Ising model on the square lattice, with J₁, J₂, J₃, J₅, J₆ and h

The infinite square lattice consists of the integer points (x, y), with metric R² = x² + y². Each site has a spin σ = ±1, and H = Σ J σᵢσⱼ − Σ h σᵢ, counting each pair once, with couplings labelled by symmetry class.

class | R² | example | pairs per site
1 | 1 | (0,0) to (1,0) | 2
2 | 2 | (0,0) to (1,1) | 2
3 | 4 | (0,0) to (2,0) | 2
5 | 8 | (0,0) to (2,2) | 2
6 | 9 | (0,0) to (3,0) | 2

Bound the ground-state energy per site, E₀, for (J₁, J₂, J₃, J₅, J₆, h) = (4, 1, 1, 1, 1, 3), (4, 1, 1, 2, 1, 19), (4, 1, 1, 1, −1, 21) and (4, 2, 1, −1, 1, 28).

With spatial averages M = ⟨σ⟩ and C = ⟨σᵢσⱼ⟩, the energy per site is E = 2J₁C₁ + 2J₂C₂ + 2J₃C₃ + 2J₅C₅ + 2J₆C₆ − hM. An inequality that holds in every state of a small cluster can be averaged over all the cluster's symmetry images. That makes it a linear constraint on these moments in any configuration, periodic or not. Below, a, b, c, … are the values on a cluster's sites, in order, and brackets give the classes of their pairs. Each step adds a constraint that the last optimum violates, and minimizes E again. The steps were picked from a wider search, with the final certificate known.

For (4, 1, 1, 1, 1, 3), E = −3M + 8C₁ + 2C₂ + 2C₃ + 2C₅ + 2C₆. Term by term, E ≥ −19 at the moments (M, C₁, C₂, C₃, C₅, C₆) = (1, −1, −1, −1, −1, −1).
On the pair a (0,0), b (2,2) [in class 5], L₁ = ⟨(1−a)(1−b)⟩ = 1 − 2M + C₅ ≥ 0. It was −2 at the last optimum; now linear programming gives E ≥ −16 at (0, −1, −1, −1, −1, −1).
On the straight row a (0,0), b (1,0), c (3,0) [ab in class 1; bc in 3; ac in 6], ⟨(a+b+c)²⟩ = 3 + 2C₁ + 2C₃ + 2C₆ ≥ 1, as the sum is odd, so L₂ = 1 + C₁ + C₃ + C₆ ≥ 0. It was −2; now E ≥ −12 at (0, −1, −1, −1, −1, 1).
On (0,0), (1,0), (0,1) [ab, ac in 1; bc in 2], (a+b+c)² ≥ 1 gives L₃ = 1 + 2C₁ + C₂ ≥ 0. It was −2; now E ≥ −8 at (0, −1, 1, −1, −1, 1).
On (0,0), (1,0), (2,0) [ab, bc in 1; ac in 3], (a+b+c)² ≥ 1 gives L₄ = 1 + 2C₁ + C₃ ≥ 0. It was −2, but (0, −1, 1, 1, −1, −1) still reaches −8.
On (0,0), (2,0), (0,2) [ab, ac in 3; bc in 5], (b+c−a)² ≥ 1 gives L₅ = 1 − 2C₃ + C₅ ≥ 0. It was −2; now E ≥ −7 at (1, −1, 1, 1, 1, −1).
The certificate is E + 7 = (3/2)L₁ + 2L₂ + 2L₃ + L₄ + (1/2)L₅, in which no term is negative. From above, a search of periodic cells suggests σ = −1 only where 2x + y ≡ 0, 1 mod 4 (4-site cell). Per cell 6 of 8, 4 of 8, 4 of 8, 8 of 8 and 6 of 8 pairs are antiparallel, and the moments are (0, −1/2, 0, 0, −1, −1/2), so E₀ = −7.
Relative to the ordering energy (a uniformly random configuration’s energy minus this one’s), 7, the gap went 171%, 129%, 71%, 14%, 14%, 0, and dropping one constraint reopens it to 43% (L₁), 14% (L₂), 57% (L₃), 14% (L₄) or 14% (L₅). The simpler choice of σ = −1 only where x + y ≡ 0 mod 2 (2-site √2×√2 cell) has moments (0, −1, 1, 1, 1, −1), so the certificate's nonzero term is L₁ = 2, and it lies (3/2)·2 = 3 above the lower bound.

For (4, 1, 1, 2, 1, 19), E = −19M + 8C₁ + 2C₂ + 2C₃ + 4C₅ + 2C₆. With L₁ to L₅, E ≥ −21 at (1, −1, 1, 1, 1, −1).
On (0,0), (1,0) [in class 1], L₆ = ⟨(1−a)(1−b)⟩ = 1 − 2M + C₁ ≥ 0. It was −2; now E ≥ −27/2 at (1/2, 0, −1, −1, 0, 0).
On (0,0), (1,1), (2,2) [ab, bc in 2; ac in 5], (a+b+c)² ≥ 1 gives L₇ = 1 + 2C₂ + C₅ ≥ 0. It was −1; now E ≥ −13 at (1, 1, −1, −1, 1, −1).
On (0,0), (3,0) [in class 6], L₈ = ⟨(1−a)(1−b)⟩ = 1 − 2M + C₆ ≥ 0. It was −2; now E ≥ −25/2 at (1/2, 0, −1/2, −1, 0, 0).
On (0,0), (2,0) [in class 3], L₉ = ⟨(1−a)(1−b)⟩ = 1 − 2M + C₃ ≥ 0. It was −1; now E ≥ −37/3 at (1/3, −1/3, −1/3, −1/3, −1/3, −1/3).
On the square a (0,0), b (1,0), c (0,1), d (1,1) [ab, ac, bd, cd in 1; ad, bc in 2], ⟨(a+b+c+d−1)²⟩ = 5 − 8M + 8C₁ + 4C₂ ≥ 1, so L₁₀ = 1 − 2M + 2C₁ + C₂ ≥ 0. It was −2/3; now E ≥ −11 at (1/3, −1/3, 1/3, −1/3, −1/3, −1/3).
On the straight row a (−1,0), b (0,0), c (1,0), d (2,0) [ab, bc, cd in 1; ac, bd in 3; ad in 6], ⟨(a+b+c+d−1)²⟩ = 5 − 8M + 6C₁ + 4C₃ + 2C₆ ≥ 1, so L₁₁ = 2 − 4M + 3C₁ + 2C₃ + C₆ ≥ 0. It was −4/3; now E ≥ −29/3 at (1/3, −1/3, 1/3, 1/3, −1/3, −1/3).
On a (−1,0), b (0,0), c (1,0), d (2,0), e (0,1), f (1,1), g (0,2), k (1,2), add these lines, whose means follow the arrows:
  −(b + c + e + f) − 2(a + d + g + k) → −12M
  2gk + bc + be + cf + ef → 6C₁
  −(ae + df + ek + fg) → −4C₂
  −(ac + bd + bg + ck) → −4C₃
  3(ak + dg) → 6C₅
  2ad → 2C₆
  2(ag + dk) − (af + bk + cg + de) → 0, in a further class 4, with R² = 5
Over 2⁸ states the least sum is −10, so L₁₂ = 5 − 6M + 3C₁ − 2C₂ − 2C₃ + 3C₅ + C₆ ≥ 0. It was −2/3; now E ≥ −77/8 at (3/8, −1/4, 1/4, 1/4, −1/4, −1/4).
The certificate is E + 77/8 = (61/16)L₁ + (3/8)L₆ + (7/8)L₈ + (17/8)L₁₀ + (17/16)L₁₁ + (1/16)L₁₂. Take σ = −1 only at (0,0), (2,0), (3,1), (1,2), (3,3), with periods (4,0), (0,4) (16-site 4×4 cell). Per cell 20 of 32, 12 of 32, 12 of 32, 20 of 32 and 20 of 32 pairs are antiparallel, which matches the optimum, so E₀ = −77/8.
Relative to the ordering energy, 77/8, the gap went 118%, 40%, 35%, 30%, 28%, 14%, 0.43%, 0, and dropping one constraint reopens it to 30% (L₁), 1.9% (L₆), 11% (L₈), 14% (L₁₀), 14% (L₁₁) or 0.43% (L₁₂). For general couplings the multipliers are (12J₂ + 12J₃ + 20J₅ + 3h − 12J₁ − 12J₆)/16 on L₁, (5h − 4J₁ − 12J₂ − 4J₃ − 20J₅ − 20J₆)/8 on L₆, (4J₂ + 12J₆ + h − 4J₁ − 4J₃ − 4J₅)/8 on L₈, (4J₁ + 12J₂ − 4J₃ + 4J₅ + 4J₆ − h)/8 on L₁₀, (4J₁ − 4J₂ + 12J₃ + 4J₅ + 4J₆ − h)/16 on L₁₁ and (4J₁ − 4J₂ − 4J₃ + 4J₅ + 4J₆ − h)/16 on L₁₂. Varying J₆ alone, the proof holds for 3/4 ≤ J₆ ≤ 23/20.

For (4, 1, 1, 1, −1, 21), E = −21M + 8C₁ + 2C₂ + 2C₃ + 2C₅ − 2C₆. With L₁ to L₁₂, E ≥ −13 at (1, 1, −1, 1, 1, 1).
On the sites of L₁₂, add:
  −3(b + c + e + f + g + k) → −18M
  bc + be + cf + ef + eg + fk + gk → 7C₁
  bf + ce + ek + fg → 4C₂
  bg + ck → 2C₃
  ak + dg → 2C₅
  −2ad → −2C₆
  bk + cg − (ag + dk) → 0, in class 4
Over 2⁸ states the least sum is −9, so L₁₃ = 9 − 18M + 7C₁ + 4C₂ + 2C₃ + 2C₅ − 2C₆ ≥ 0. It was −4; now E ≥ −35/3 at (1/3, −1/3, 2/3, −1/3, −1/3, 1).
On a (−2,0), b (1,0), c (0,1), d (0,2) [cd in 1; bc in 2; ac, bd in 4; ad in 5; ab in 6], ⟨(a−b+c+d−1)²⟩ = 5 − 4M + 2C₁ − 2C₂ + 2C₅ − 2C₆ ≥ 1, so L₁₄ = 2 − 2M + C₁ − C₂ + C₅ − C₆ ≥ 0. It was −1; now E ≥ −34/3 at (2/3, 1/3, 1/3, 1/3, 1/3, 1).
On the sites of L₁₂, add:
  −2(a + d) − 4(b + c + e + f + g + k) → −28M
  ab + bc + be + cd + cf + ef + eg + fk + gk → 9C₁
  ae + bf + ce + df + ek + fg → 6C₂
  bg + ck → 2C₃
  2(ak + dg) → 4C₅
  −3ad → −3C₆
  bk + cg − (ag + dk) → 0, in class 4
Over 2⁸ states the least sum is −14, so L₁₅ = 14 − 28M + 9C₁ + 6C₂ + 2C₃ + 4C₅ − 3C₆ ≥ 0. It was −2/3; now E ≥ −101/9 at (5/9, 1/9, 1/3, 1/9, 1/3, 1).
The certificate is E + 101/9 = (29/9)L₆ + (8/9)L₉ + (7/18)L₁₃ + (5/9)L₁₄ + (1/6)L₁₅ + (1/6)(1 − C₆). Take σ = −1 only at (0,0), (2,2), with periods (3,0), (0,3) (9-site 3×3 cell). Per cell 8 of 18, 6 of 18, 8 of 18, 6 of 18 and 0 of 18 pairs are antiparallel, which matches the optimum, so E₀ = −101/9.
Relative to the ordering energy, 101/9, the gap went 16%, 4.0%, 0.99%, 0, and dropping one constraint reopens it to 17% (L₆), 16% (L₉), 2.1% (L₁₃), 4.0% (L₁₄) or 0.99% (L₁₅). As C₃ = 1/9 − (10/9)L₆ + (5/9)L₉ + (5/9)L₁₃ + (2/9)L₁₄ − (1/3)L₁₅ − (1/3)(1 − C₆), any configuration within ε of E₀ has 1/9 − 2ε ≤ C₃ ≤ 1/9 + (10/7)ε.

For (4, 2, 1, −1, 1, 28), E = −28M + 8C₁ + 4C₂ + 2C₃ − 2C₅ + 2C₆. With L₁ to L₁₅, E ≥ −18 at (2/3, 1/3, −1/3, 1/3, 1, 1/3).
On (0,0), (1,1) [in class 2], L₁₆ = ⟨(1−a)(1−b)⟩ = 1 − 2M + C₂ ≥ 0. It was −2/3; now E ≥ −16 at (1/2, 0, 0, 0, 1, 0).
On the centred square a (0,−1), b (−1,0), c (0,0), d (1,0), e (0,1) [ac, bc, cd, ce in 1; ab, ad, be, de in 2; ae, bd in 3], ⟨(a+b+c+d+e−2)²⟩ = 9 − 20M + 8C₁ + 8C₂ + 4C₃ ≥ 1, so L₁₇ = 2 − 5M + 2C₁ + 2C₂ + C₃ ≥ 0. It was −1/2; now E ≥ −78/5 at (3/5, 1/5, 1/5, 1/5, 1, 1/5).
On a (0,0), b (1,0), c (2,0), d (−1,1), e (0,1), f (1,1), g (2,2) [ab, ae, bc, bf, de, ef in 1; ad, af, be, cf, fg in 2; ac, cg, df in 3; bd, bg, ce, eg in 4; ag in 5; cd, dg in a further class 7, with R² = 10], ⟨(2a+b+c+d+e+f−g−3)²⟩ = 19 − 36M + 16C₁ + 10C₂ + 4C₃ − 4C₅ ≥ 1, so L₁₈ = 9 − 18M + 8C₁ + 5C₂ + 2C₃ − 2C₅ ≥ 0. It was −4/5; now E ≥ −46/3 at (2/3, 1/3, 1/3, 1/3, 1, 1/3).
On a (0,−1), b (−1,0), c (0,0), d (1,0), e (2,0), f (−1,1), g (0,1), k (1,1), l (0,2), add:
  −2l − 3e − 5(a + c + f + g + k) − 7(b + d) → −44M
  3de + ac + bc + bf + cd + cg + dk + fg + gk + gl → 12C₁
  ab + ad + bg + cf + ck + dg + fl + kl → 8C₂
  3bd + ag + cl + fk → 6C₃
  −3el → −3C₅
  3be + al → 4C₆
  af + ak + bk + df − 2(bl + dl) → 0, in class 4
Over 2⁹ states the least sum is −21, so L₁₉ = 21 − 44M + 12C₁ + 8C₂ + 6C₃ − 3C₅ + 4C₆ ≥ 0. It was −4/3; now E ≥ −15 at (3/4, 1/2, 1/2, 1/2, 1, 1/2).
The certificate is E + 15 = 5L₆ + L₈ + (1/2)L₉ + 2L₁₆ + (1/4)L₁₉ + (5/4)(1 − C₅). Take σ = −1 only at (0,0), with periods (2,2), (2,−2) (8-site 2√2×2√2 cell). Per cell 4 of 16, 4 of 16, 4 of 16, 0 of 16 and 4 of 16 pairs are antiparallel, which matches the optimum, so E₀ = −15.
Relative to the ordering energy, 15, the gap went 20%, 6.7%, 4.0%, 2.2%, 0, and dropping one constraint reopens it to 11% (L₆), 6.7% (L₈), 2.2% (L₉), 6.7% (L₁₆) or 2.2% (L₁₉). For general couplings the multipliers are (3h − 4J₁ − 12J₂ − 12J₃ − 12J₆)/4 on L₆, (4J₆ + h − 4J₁ − 4J₂ − 4J₃)/4 on L₈, (4J₃ + 3h − 12J₁ − 12J₂ − 12J₆)/8 on L₉, (h − 4J₁ − 4J₃ − 4J₆)/2 on L₁₆, (4J₁ + 4J₂ + 4J₃ + 4J₆ − h)/16 on L₁₉ and (3h − 12J₁ − 12J₂ − 12J₃ − 32J₅ − 12J₆)/16 on (1 − C₅). Varying J₅ alone, the proof holds for J₅ ≤ −3/8. Above −3/8 the structure is beaten by σ = −1 only where 2x − y ≡ 0 mod 5 (5-site √5×√5 cell), with moments (3/5, 1/5, 1/5, 1/5, 1/5, 1/5).

The searches whose results were kept took 2 s.